Two-sided bounds on the ionization energies of ketene

Ketene, H₂CCO, is planar (yz), with C–C′–O in that order along the twofold axis z. It has C–H = 1.09 Å, C–C′ = 1.32 Å, C′–O = 1.16 Å and ∠HCC′ = 120°. Ĥ is the Coulomb Hamiltonian of 8 electrons (14 more are frozen) in 9 orbitals: 1b₂² 1b₁² 2b₂² 2b₁² of Hartree–Fock (RHF) in cc-pVDZ, and the lowest 5 of the 6 virtual combinations closest to the STO-3G space. Its rounded integrals define a finite-basis problem, not the continuum one. Energies are in eV, with totals counted from E(RHF) = −151.740 Eh. The Fock levels are 1b₂ −17.67 (29% on C), 1b₁ −17.45 (64% on O), 2b₂ −15.13 (43% on O), 2b₁ −9.81 (64% on C), 3b₂ 5.64 (61% on C′), 3b₁ 8.53 (54% on C′), 8a₁ 14.89, 9a₁ 17.28 (42% on C) and 4b₂ 19.87 (47% on C). Percentages are uncertified weights of orbitals on sets of like atoms and, below, of vectors in excitations i → a of the RHF determinant (only the largest are listed).

ψ is the lowest of 1408 ¹A₁ states (in C₂v). Bound the vertical ionization energies I₁ ≤ I₂ ≤ …, counted within each symmetry, to ²B₁ and ²B₂ states of H₂CCO⁺ in the same orbitals, with trial spaces of up to n + 1 holes and n particles (1h, 2h1p, …) and sharp floors under higher levels. Bounds are rounded outwards. Widths are taken from the printed bounds; other table entries, intermediate steps and diagnostics use unrounded values.

As exceptions, the intervals for I + ε and comparisons between bounds come from the printed numbers. In the tables, the Ritz value θ₁ is an upper bound, and so is rounded up.

A converged Temple bound fixes ψ's energy at −2.0790. Counted from there, Ritz values θ_j are upper bounds on I_j. Let W be the Gram matrix of their residuals, with W₁₁ = σ₁². Let β_m be level m + 1, rounded down after an untimed diagonalization and proved by a Cholesky factorization, so that I_(m+1) ≥ β_m. If θ_m < β_m, the eigenvalues of the m×m matrix θ_j δ_jk − W_jk/√((β_m − θ_j)(β_m − θ_k)) are lower bounds on I₁ to I_m (Lehmann; Temple for m = 1).

²B₁ has 1528 states, beginning with 91% 2b₁ hole, 72% 1b₁ hole, 64% 2b₂ 2b₁ → 3b₂ and 59% 2b₁² → 3b₁, and β₁ = 14.99, β₂ = 17.53 and β₃ = 18.44. The bare 2b₁ hole has θ = 9.807 + 2.079, and 32% of its variance is from 2h1p terms; its largest part is 12% 1b₂ 1b₁ 2b₁ → 3b₂ 3b₁. At 3h2p, θ₁ = 9.252, θ₂ = 15.173, W₁₁ = 6.585, W₂₂ = 9.220 and |W₁₂| = 0.2872. Temple gives I₁ ≥ 9.252 − 6.585/(14.99 − 9.252) ≈ 8.10. For m = 2 the diagonal is 9.252 − 6.585/8.278 = 8.46 and 15.173 − 9.220/2.357 = 11.26, and the coupling 0.2872/√(8.278×2.357) = 0.0650, so I₁ ≥ 8.45 and I₂ ≥ 11.26.
space | size | ms | θ₁ | σ₁ | I₁ ≥ (m = 1) | I₁ ≥ (m = 2) | I₁ ≥ (m = 3) | I₂ without β₁
1h | 2 | 4 | 11.89 | 9.57 | −17.64 | – | – | ≤ 19.54
2h1p | 26 | 7 | 10.75 | 7.98 | −4.27 | −29.33 | – | [1.86, 16.42]
3h2p | 164 | 8 | 9.26 | 2.57 | 8.10 | 8.45 | −22.53 | [11.26, 15.18]
4h3p | 540 | 25 | 9.19 | 1.49 | 8.80 | 8.91 | 8.94 | [14.53, 15.03]
5h4p | 1078 | 140 | 9.1564 | 0.227 | 9.1475 | 9.1501 | 9.1507 | [14.971, 15.000]
6h5p | 1422 | 290 | 9.1561 | 0.117 | 9.1536 | 9.1543 | 9.1545 | [14.9951, 14.9985]
At 6h5p, m = 3 is 1.6 times as tight as Temple. At 3h2p, m = 3 is 27 times looser than Temple.

²B₂ has 1552 states, beginning with 86% 2b₂ hole, 79% 2b₁² → 3b₂, 81% 1b₂ hole and 93% 1b₁ 2b₁ → 3b₂, and β₁ = 15.83, β₂ = 16.47 and β₃ = 18.73. The bare 2b₂ hole has θ = 15.134 + 2.079, and 35% of its variance is from 2h1p terms; its largest part is 19% 1b₂ 2b₁ → 3b₁. At 3h2p, Temple gives I₁ ≥ 14.337 − 2.442²/(15.83 − 14.337) ≈ 10.34.
space | size | ms | θ₁ | σ₁ | I₁ ≥ (m = 1) | I₁ ≥ (m = 2) | I₁ ≥ (m = 3) | I₃ without β₂
1h | 2 | 5 | 17.22 | 9.13 | – | – | – | –
2h1p | 26 | 7 | 15.51 | 6.75 | −124 | – | −66.03 | [2.17, 18.04]
3h2p | 164 | 9 | 14.34 | 2.44 | 10.34 | −120 | 7.30 | [13.80, 16.60]
4h3p | 552 | 28 | 14.26 | 1.06 | 13.53 | 12.85 | 13.99 | [15.90, 16.50]
5h4p | 1090 | 140 | 14.235 | 0.218 | 14.205 | 14.213 | 14.224 | [16.456, 16.476]
6h5p | 1442 | 310 | 14.2345 | 0.0464 | 14.2331 | 14.2335 | 14.2340 | [16.4743, 16.4756]
At 5h4p, m = 3 is 2.7 times as tight as Temple. At 3h2p, m = 2 is 34 times looser than Temple.

The best bounds, including those from β, compare with Koopmans' theorem (ε is the Fock level, as rounded) as follows, for the distinct tabulated levels enclosed to within 2 eV:
state | largest part | I | width/I | Koopmans' −ε | I + ε
1 ²B₁ | 91% 2b₁ hole | [9.1545, 9.1561] | 0.017% | 9.81 | [−0.6555, −0.6539]
1 ²B₂ | 86% 2b₂ hole | [14.2340, 14.2345] | 0.0035% | 15.13 | [−0.8960, −0.8955]
2 ²B₁ | 72% 1b₁ hole | [14.9951, 14.9985] | 0.023% | 17.45 | [−2.4549, −2.4515]
3 ²B₂ | 81% 1b₂ hole | [16.4743, 16.4756] | 0.0079% | 17.67 | [−1.1957, −1.1944]